Bounds on ground-state correlations in the t–J model on the decorated diamond lattice at n = 11/12

Spin-½ electrons move on an infinite three-dimensional lattice with sites A, B, C, D, E and F in each cell, and the operators c are projected so that no site is doubly occupied. Each cell's bonds, with the far end's cell offset in brackets, are A–C, B–C, B–D, B–E, B–F, D–A(1,0,0), E–A(0,1,0), F–A(0,0,1). Coordination numbers are 4 for A and B, and 2 for C, D, E and F.

  H = Σ_bonds [−t T_ij + J(S_i·S_j − (1/4) n_i n_j)],

with T_ij = Σ_σ (c†_iσ c_jσ + h.c.), n_i = n_i↑ + n_i↓ and S_i the spin at i. Here t = 1 and J = 0.2. There are n = 11/12 electrons per site, or 11/2 per cell, and e is the ground-state energy per site. What can be proved about ⟨n(A000) n(C000)⟩ and ⟨S(A000)·S(C000)⟩ and about other local means, in any ground state averaged over the translations and point symmetries of H? Sites are named by position, so B100 is site B of cell (1,0,0).

Bounds and proved ranges are rounded outwards (lower ends down, upper ends up), and a tiny safety margin can shift even round values. Percentages and ratios come from the printed numbers.

Averaging also over spin rotations changes none of the means bounded here. The state's expectation values (moments) have the given density, and obey four more kinds of constraint. Minimizing and maximizing a mean over all symmetric moments that do so is a semidefinite program, whose dual certifies the range.

Positivity: ⟨O†O⟩ ≥ 0 for every O on one bond, and for all linear combinations of the following. Operators are taken from windows: those of radius 0 to 4, counted in bonds, around the sites A000 C000 hold 2, 6, 12, 24 and 42 sites. The largest supplies c_i. That of radius 3 supplies S_i; n_i; c†_i c_j; c_i c_j; ñ_i c_j; S_i c_j; S_i S_j. Here a pair i, j is a bond; ñ_i = n_i − 2/3. Adjoints and all spin components are included. Positivity is also imposed for all O on the sites B000 C000 D000 E000 F000. These involve 832 moments and give e ≥ −0.3584.

Energy: a ground state lies below every trial state. Uncorrelated sites, filled at random, have energy −121/2160. A Fermi sea with one fixed spin direction on each site in a doubled cell (a net spin of 0.21 per site, densities that differ by up to 0.51 on equivalent sites) gives e ≤ −0.2625. Separate rods holding 7/8 of the bonds, in matrix-product states of bond dimension 120, give e ≤ −0.3124. So the moments' energy is held below −0.3124.

Stationarity: ⟨[H, O]⟩ = 0 for every number-conserving O. A search among O of low degree gave 13 independent equations with no new moments, raising the bound to −0.3582. An example follows. We write S_ij = ½ c†_i σ c_j + h.c. (σ being the Pauli matrices).
O = Σ_σ c†_iσ c_jσ − h.c., with i = C100, j = A100, gives after merging equivalent terms
  −2⟨n(A100)⟩ + 2⟨n(C100)⟩ − ⟨T(A100,B100)⟩ + 3⟨T(D000,C100)⟩ − 0.05⟨n(A100) T(B100,C100)⟩ + 0.5⟨n(C100) T(A100,B100)⟩ + 0.2⟨S(A100)·S(B100,C100)⟩ − 2⟨S(C100)·S(A100,B100)⟩ + 0.15⟨n(D000) T(A100,C100)⟩ − 1.5⟨n(A100) T(D000,C100)⟩ − 0.6⟨S(D000)·S(A100,C100)⟩ + 6⟨S(A100)·S(D000,C100)⟩ = 0.
Without stationarity, the moments found at the lowest and highest ⟨n(A000) n(C000)⟩ make it 0.59 and −0.36.

Stability: the state is a ground state of H − μN for some chemical potential μ, so ⟨O†[H − μN, O]⟩ ≥ 0. This is imposed for linear combinations of one-site operators from the window of radius 3. Since μ is unknown, they have to conserve N. For Hermitian O it is the sum rule ⟨[O, [H, O]]⟩ ≥ 0:
  O = n(A000) gives 4⟨T(A000,C000)⟩ ≥ 0;
  O = Sᶻ(A000) gives ⟨T(A000,C000)⟩ − (8/15)⟨S(A000)·S(C000)⟩ ≥ 0.

The table has the proved ranges as constraints are added, and then as some are weakened again.
constraints | ⟨n(A000) n(C000)⟩ | ⟨S(A000)·S(C000)⟩ | seconds
single bonds and energy | 0.7572 to 0.8902 | −0.668 to −0.084 | <0.1
positivity and energy | 0.7761 to 0.8539 | −0.314 to −0.091 | 13
+ stationarity | 0.7999 to 0.8468 | −0.313 to −0.092 | 13
+ stability | 0.7999 to 0.8468 | −0.313 to −0.092 | 10
all four, with the mean-field ceiling −0.2625 | 0.7865 to 0.8753 | −0.336 to 0.095 | 11
no energy ceiling | 0.7499 to 0.9167 | −0.344 to 0.214 | 9
no energy ceiling and no stability | 0.7499 to 0.9167 | −0.344 to 0.230 | 7
For ⟨n(A000) n(C000)⟩, stationarity narrows the range by 40%. With no ceiling it is 3.6 times as wide. For ⟨S(A000)·S(C000)⟩, stationarity narrows the range hardly at all. With no ceiling it is 2.5 times as wide.

With all constraints, the proved ranges are these, beside uncertified values.
mean | bonds apart | proved range | best trial state | mean field
⟨n(C000)⟩ | 0 | 0.918 to 0.951 | 0.936 | 0.939
⟨n(A000)⟩ | 0 | 0.848 to 0.914 | 0.879 | 0.872
⟨T(A000,C000)⟩ | 1 | 0.130 to 0.175 | 0.148 | 0.125
⟨T(A000,B000)⟩ | 2 | −0.276 to 0.263 | 0.029 | 0.000
⟨T(C000,D000)⟩ | 2 | −0.130 to 0.044 | −0.006 | −0.061
⟨S(A000)·S(C000)⟩ | 1 | −0.313 to −0.092 | −0.227 | −0.157
⟨S(C000)·S(D000)⟩ | 2 | −0.183 to 0.224 | 0.069 | 0.220
⟨S(A000)·S(B000)⟩ | 2 | −0.483 to 0.250 | 0.030 | 0.064
⟨n(A000) n(C000)⟩ | 1 | 0.7999 to 0.8468 | 0.8155 | 0.8109
⟨n(A000) n(B000)⟩ | 2 | 0.679 to 0.852 | 0.764 | 0.744
⟨n(C000) n(D000)⟩ | 2 | 0.839 to 0.904 | 0.873 | 0.879

The sign of the spin correlation is antiferromagnetic for ⟨S(A000)·S(C000)⟩, and left open for ⟨S(C000)·S(D000)⟩ and ⟨S(A000)·S(B000)⟩. The ranges prove, for instance, ⟨n(C000)⟩ > ⟨n(A000)⟩. They exclude the mean-field value of ⟨T(A000,C000)⟩. The energy itself is known to 18% of the 0.2564 gained over the uncorrelated sites: −0.3582 ≤ e ≤ −0.3124.